Three lower bounds compared for a well between two plateaus

(a) A particle on the line has H = −d²/dx² + V with V = 60 tanh⁴x − (1/4) tanh²x + (1/4) tanh x (ħ²/2m = 1). E₀ is its lowest energy. Bound E₀ by a solvable potential, by a factorization and by Temple's inequality.
(b) As in (a), with V = 60 tanh⁴x − 9 tanh²x + (1/4) tanh x.

Bounds are rounded outwards (lower ones down, upper ones up), and energy variances are rounded up. Gaps, percentages and ratios of misses come from the rounded numbers as printed.

(a) Put t = tanh x ∈ (−1, 1), so that t′ = 1 − t² and V = 60t⁴ − t²/4 + t/4, which tends to 119/2 on the left and 60 on the right.

The Rosen–Morse potential V₀ = 12t² has levels eₙ = 12 − (3 − n)² while 3 − n > 0, and a continuum from 12. Since
  V − V₀ + 169/216 = 60t⁴ − 49t²/4 + t/4 + 169/216 = (t + 1/3)²[60(t − 1/3)² + 3/8] + 17t²/24 ≥ 0
min–max gives E₀ ≥ 3 − 169/216 = 479/216.

For real W(x), integrating ‖ψ′ + Wψ‖² by parts gives H = A†A + U, with A = d/dx + W and U = V + W′ − W². As A†A ≥ 0, E₀ ≥ inf U, and a number lies under U if the difference can be written with no negative term. With W = bt³ + at, U = −b²t⁶ + (−2ab − 3b + 60)t⁴ + (−a² − a + 3b − 1/4)t² + t/4 + a, and inf U is largest near a = 3.40 and b = 4.10. For W = 4t³ + 10t/3,
  W′ = −12t⁴ + 26t²/3 + 10/3 and W² = 16t⁶ + 80t⁴/3 + 100t²/9
  U = −16t⁶ + 64t⁴/3 − 97t²/36 + t/4 + 10/3
  U − 63/20 = −16t⁶ + 64t⁴/3 − 97t²/36 + t/4 + 11/60 = (t + 3/10)²[(t − 3/10)²[16(t + 1)(1 − t) + 184/75] + 5777/22500] + (1/2)(t + 1/10)² + (863/150000 − 38t/9375) ≥ 0
so E₀ ≥ 63/20 = 3.15.

Let E₁ be the bottom of the rest of the spectrum. The Rosen–Morse potential V₀ = 143t²/4 has levels eₙ = 143/4 − (11/2 − n)² while 11/2 − n > 0, and a continuum from 143/4. Since
  V − V₀ + 17/3 = 60t⁴ − 36t² + t/4 + 17/3 = 60(t² − 3/10)² + (t/4 + 4/15) ≥ 0
min–max gives E₁ ≥ 31/2 − 17/3 = 59/6. If E₁ ≥ ρ, then (H − E₀)(H − ρ) ≥ 0, so a state of mean energy η < ρ and variance σ² gives Temple's bounds η − σ²/(ρ − η) ≤ E₀ ≤ η.

For ψ = φ = (sech x)^(9/2), (H − 9/2)ψ = (60t⁴ − 25t² + t/4)φ. Averaging over the normalized φ², (n + 9)⟨tⁿ⁺¹⟩ = n⟨tⁿ⁻¹⟩, so ⟨t⟩ = 0, ⟨t²⟩ = 1/10, ⟨t³⟩ = 0, ⟨t⁴⟩ = 1/40, ⟨t⁵⟩ = 0, ⟨t⁶⟩ = 1/112 and ⟨t⁸⟩ = 1/256. Then
  (ψ, (H − 9/2)ψ) = ⟨60t⁴ − 25t² + t/4⟩ = 3/2 − 5/2 = −1
  ‖(H − 9/2)ψ‖² = ⟨3600t⁸ − 3000t⁶ + 30t⁵ + 625t⁴ − 25t³/2 + t²/16⟩ = 225/16 − 375/14 + 125/8 + 1/160 = 3257/1120
so η = 9/2 − 1 = 7/2 and σ² = 3257/1120 − 1² = 2137/1120. Thus E₀ ≥ 7/2 − (2137/1120)/(59/6 − 7/2) = 68069/21280 > 3.19.

So 3.19 ≤ E₀ ≤ 3.50, a gap of 8.9% of the zero-point energy (3.47). Numerically (uncertified) E₀ ≈ 3.447. On the same scale the lower bounds 2.21, 3.15 and 3.19 miss it by 36%, 8.6% and 7.4%, and the upper by 1.5%. Here Temple's inequality comes 0.297/0.257 ≈ 1.2 times closer than the factorization.

(b) Put t = tanh x ∈ (−1, 1), so that t′ = 1 − t² and V = 60t⁴ − 9t² + t/4, which tends to 203/4 on the left and 205/4 on the right.

The Rosen–Morse potential V₀ = 35t²/4 has levels eₙ = 35/4 − (5/2 − n)² while 5/2 − n > 0, and a continuum from 35/4. Since
  V − V₀ + 3/2 = 60t⁴ − 71t²/4 + t/4 + 3/2 = 60(t² − 3/20)² + (1/4)(t + 1/2)² + 7/80 ≥ 0
min–max gives E₀ ≥ 5/2 − 3/2 = 1.

With W = bt³ + at, U = −b²t⁶ + (−2ab − 3b + 60)t⁴ + (−a² − a + 3b − 9)t² + t/4 + a, and inf U is largest near a = 2.49 and b = 4.47. For W = 22t³/5 + 5t/2,
  W′ = −66t⁴/5 + 107t²/10 + 5/2 and W² = 484t⁶/25 + 22t⁴ + 25t²/4
  U = −484t⁶/25 + 124t⁴/5 − 91t²/20 + t/4 + 5/2
  U − 13/6 = (t + 1/3)²[(t − 1/3)²[(484/25)(t + 1)(1 − t) + 256/225] + 643/5400] + (1/8)(t + 2/3)² + (8t/2025 + 67/5832) ≥ 0
so E₀ ≥ 13/6 > 2.16.

The Rosen–Morse potential V₀ = 30t² has levels eₙ = 30 − (5 − n)² while 5 − n > 0, and a continuum from 30. Since
  V − V₀ + 1295/192 = 60t⁴ − 39t² + t/4 + 1295/192 = 60(t² − 1/3)² + (t + 1/8)² + 1/16 ≥ 0
min–max gives E₁ ≥ 14 − 1295/192 = 1393/192 > 7.

For ψ = φ = (sech x)^(9/2), (H − 9/2)ψ = (60t⁴ − 135t²/4 + t/4)φ. Averaging over the normalized φ², (n + 9)⟨tⁿ⁺¹⟩ = n⟨tⁿ⁻¹⟩, so ⟨t⟩ = 0, ⟨t²⟩ = 1/10, ⟨t³⟩ = 0, ⟨t⁴⟩ = 1/40, ⟨t⁵⟩ = 0, ⟨t⁶⟩ = 1/112 and ⟨t⁸⟩ = 1/256. Then
  (ψ, (H − 9/2)ψ) = ⟨60t⁴ − 135t²/4 + t/4⟩ = 3/2 − 27/8 = −15/8
  ‖(H − 9/2)ψ‖² = ⟨3600t⁸ − 4050t⁶ + 30t⁵ + 18225t⁴/16 − 135t³/8 + t²/16⟩ = 225/16 − 2025/56 + 3645/128 + 1/160 = 28603/4480
so η = 9/2 − 15/8 = 21/8 and σ² = 28603/4480 − (15/8)² < 2.87. Thus E₀ ≥ 21/8 − 2.87/(7 − 21/8) = 1969/1000 > 1.96.

So 2.16 ≤ E₀ ≤ 2.63, a gap of 16% of the zero-point energy (2.92). Numerically (uncertified) E₀ ≈ 2.517. On the same scale the lower bounds 1.00, 2.16 and 1.96 miss it by 52%, 12% and 19%, and the upper by 3.9%. Here the factorization comes 0.557/0.357 ≈ 1.6 times closer than Temple's inequality.